Temple's bound by hand for the lowest S level of charges −2, −1, +7 with masses 1, 2, ∞

Particles 1, 2 and 3 have charges −2, −1, +7 and masses 1, 2, ∞, and move in continuous space. With ħ = 1,
H = p₁²/2 + p₂²/4 − 14/r₁ − 7/r₂ + 2/r₁₂,
where r₁ and r₂ are measured from particle 3.
The S sector has L = 0 and even parity. Its continuum starts at E∞ = −98, the 1s energy of the pair (1, 3). Enclose its lowest level E₁ with a single exponential, relative to the binding energy B = E∞ − E₁.

Bounds are rounded outwards (lower ones down, upper ones up). Gaps and the final percentages come from the printed numbers.

The next level. Removing the positive term 2/r₁₂ lowers the first levels to −147 (1s1s), −110.25 (1s2s) and −931/9 (1s3s). On 1s1s and 1s2s, r₁₂ has the matrix D ≈ [0.1563, −0.03218; −0.03218, 0.4440], and by Cauchy–Schwarz 1/r₁₂ is at least the operator that is D⁻¹ on them and 0 elsewhere (Bazley's projection). Adding 2D⁻¹ to their energies gives [−134.01, 0.94; 0.94, −105.68], with eigenvalues −134.04 and −105.65. 1s3s and the higher states stay put, so, rounding down, E₂ ≥ −105.7. With no level in between, (H − E₁)(H + 105.7) ≥ 0, which is Temple's E₁ ≥ ⟨H⟩ − σ²/(−105.7 − ⟨H⟩) for a state with ⟨H⟩ < −105.7 and variance σ².

An uncorrelated function. Take φ = exp(−13.5r₁ − 13.5r₂), with θᵢ the angle at particle i:
Hφ/φ = −136.6875 − 0.5/r₁ − 0.25/r₂ + 2/r₁₂.
Here ⟨1/r₁⟩ = 13.5, ⟨1/r₂⟩ = 13.5 and ⟨1/r₁₂⟩ = 8.4375, so ⟨H⟩ ≈ −136.6875 − 6.7500 − 3.3750 + 16.8750 = −129.9375, which rounds up to −129.937. Also ⟨1/r₁₂²⟩ = 121.5, ⟨1/r₁²⟩ = 364.5, ⟨1/(r₁r₁₂)⟩ = 136.6875, ⟨1/r₂²⟩ = 364.5 and ⟨1/(r₂r₁₂)⟩ = 136.6875. The covariances of 1/r₁, 1/r₂ and 1/r₁₂ are
[182, 0, 22.8; 0, 182, 22.8; 22.8, 22.8, 50.3].
Weighted by the coefficients in Hφ/φ, the diagonal gives 46 + 11 + 201 and the cross terms −68, so σ² ≈ 190. Subtracting 190/24.237 gives −137.78 ≤ E₁ ≤ −129.937.

A correlated function. Take φ = exp(−14r₁ − 14r₂ + 0.9r₁₂):
Hφ/φ = −147.6075 + 0.65/r₁₂ + 12.6 cos θ₁ + 6.3 cos θ₂.
Here ⟨1/r₁₂⟩ ≈ 8.0942, ⟨cos θ₁⟩ ≈ 0.64244 and ⟨cos θ₂⟩ ≈ 0.64244, so ⟨H⟩ ≈ −147.6075 + 5.2612 + 8.0947 + 4.0474 = −130.2042, which rounds up to −130.204. The covariances of 1/r₁₂, cos θ₁ and cos θ₂ are
[45.18, −0.7262, −0.7262; −0.7262, 0.1864, −0.05187; −0.7262, −0.05187, 0.1864].
Weighted by the coefficients in Hφ/φ, the diagonal gives 19.1 + 29.6 + 7.4 and the cross terms −26.1, so σ² ≈ 30.0. Subtracting 30.0/24.504 gives −131.429 ≤ E₁ ≤ −130.204.

For scale, a separate calculation with 91 Hylleraas terms gives −130.42310 ≤ E₁ ≤ −130.42290, whose upper end gives B ≈ 32.4. These are several choices of exp(−αr₁ − βr₂ + γr₁₂), some tuned on a coarse grid:
choice | α, β, γ | E₁ ≤ | σ² | E₁ ≥ | gap/B
hydrogenic | 14, 14, 0 | −129.500 | 216.4 | −138.60 | 0.28
tuned for ⟨H⟩ at γ = 0 | 13.5, 12.5, 0 | −130.091 | 213.4 | −138.85 | 0.27
tuned for Temple at γ = 0 | 13.5, 13.5, 0 | −129.937 | 190 | −137.78 | 0.24
tuned for ⟨H⟩ | 14, 13, 0.75 | −130.327 | 48.3 | −132.289 | 0.061
tuned for Temple | 14, 14, 0.9 | −130.204 | 30.0 | −131.429 | 0.038
exact cusps | 14, 14, 4/3 | −130.102 | 62.04 | −132.645 | 0.078

One more term, ψ = (1 + t f) exp(−14r₁ − 14r₂ + 0.9r₁₂), with t chosen for the lower bound:
f | t | E₁ ≤ | σ² | E₁ ≥ | gap/B
r₁₂² | −0.6 | −130.152 | 27.6 | −131.281 | 0.035
r₁r₂ cos θ₃ | 2.2 | −130.243 | 20.38 | −131.074 | 0.026
r₂ | 0.17 | −130.253 | 27.7 | −131.382 | 0.035
r₂² | 3.4 | −130.345 | 23.63 | −131.304 | 0.030
The table leaves out f = r₁₂, (r₁ − r₂)², r₁r₂, r₁ and (r₁₂ − r₂), each of which removes under 3% of the lower bound's error. For f = r₁r₂ cos θ₃, in Lehmann's form, E₁ ≥ −105.7 + ‖(H + 105.7)ψ‖²/⟨ψ|H + 105.7|ψ⟩ ≈ −105.7 − (630.46 − 7.5422t + 1.4875t²)/(24.504 + 0.010178t − 0.010299t²), which at t = 2.2 is at least −131.074.

Measured from −130.42290, that function's upper bound is 0.56% of B higher and its lower bound 2.0% lower, against 51% without repulsion. Bazley's small matrix itself gives E₁ ≥ −134.1, which is 11% lower.